A Delsarte–Yudin test of the tensor product of simplices with 5, 5 and 5 vertices as a ground state of 1/r⁴ on S⁶³

N = 125 classical particles lie on the unit sphere in ℝ⁶⁴, and r is the chord between two. The energy E sums 1/r⁴ over all 7750 pairs, and E₀ is its minimum. The candidate is the tensor products of unit vectors to the vertices of regular simplices of 5, 5 and 5 points.

Bounds are rounded outwards (lower ones down, upper ones up). Unlike other decimals, differences from a bound (also as percentages) use its printed value.

Inner products multiply. Changing a factor contributes −1/4, −1/4 and −1/4 respectively, in 4, 4 and 4 ways.

With t = x·y = 1 − r²/2, a pair has f(t) = 1/(2 − 2t)². The zonal polynomials of S⁶³ are P₁ = t, P₂ = (64t² − 1)/63, P₃ = (22t³ − t)/21, P₄ = (1496t⁴ − 132t² + 1)/1365, P₅ = (952t⁵ − 136t³ + 3t)/819, … Decimals are calculated from unrounded values, and then rounded.
t | partners n | f | P₂ | P₃ | P₄ | P₅
−1/4 | 12 | 4/25 | 1/21 | −1/224 | −3/2912 | 19/34944
−1/64 | 64 | 1024/4225 | −1/64 | 97/131072 | 1487/2097152 | −5.6602×10⁻⁵
1/16 | 48 | 64/225 | −1/84 | −39/14336 | 277/745472 | 6781/35782656
So E/N = ½ Σ n f = 7880/507. The candidate's structure factors S_k = 1 + Σ n P_k are S₁ = 0, S₂ = 0, S₃ = 12375/14336, S₄ = 1.0509, S₅ = 1.0120, so it's a 2-design. Any configuration's S_k are sums of squares, and for h = Σ c_k P_k,
2E/N = 125c₀ − h(1) + Σ n (f − h) + Σ_(k≥1) c_k S_k.
A bound needs h ≤ f and c₁, c₂, … ≥ 0.

Interpolating f at its own −1/4, −1/4, −1/64, −1/64, 1/16, 1/16 gives Newton coefficients 4/25, 32/125, 43008/105625, 0.55364, 0.767036, 1.00642, and h = 0.262597 + 0.54911 P₁ + 0.845798 P₂ + 1.09807 P₃ + 1.13032 P₄ + 0.86582 P₅. It proves E₀/N ≥ 14.036, and misses the candidate by (c₃S₃ + c₄S₄ + c₅S₅)/2 ≈ 1.51.

In an ideal 2-design, the 124 partners would have Σt = −1, Σt² = 61/64. Radau quadrature puts them at −1 and the root of 2624t + 1, that is at −1, −0.0004, with weights 0.95, 123.05. Let h touch f nearby. The divided differences of f at −1, 0, 0 are
order 0: 1/16, 1/4, 1/4
order 1: 3/16, 1/2
order 2: 5/16
Newton's products expand as
t + 1 = 1 + P₁
(t + 1)t = 1/64 + P₁ + (63/64) P₂
So h = 261/1024 + (1/2) P₁ + (315/1024) P₂. The slack f − h = (1/16)(t + 1)t²(7 − 5t)/(1 − t)² is nonnegative on [−1, 1). Hence E₀/N ≥ (125c₀ − h(1))/2 = (125 × 261/1024 − 17/16)/2, and
15.398 ≤ E₀/N ≤ 15.543.

These bounds differ by 0.145, which is 19% of the 0.746 saved over random positions. Of the slack, 64.7% comes from t = −1/4, 2.3% from t = −1/64 and 33.0% from t = 1/16.

Lower degrees give 15.25 (degree 1, contacts at −0.008).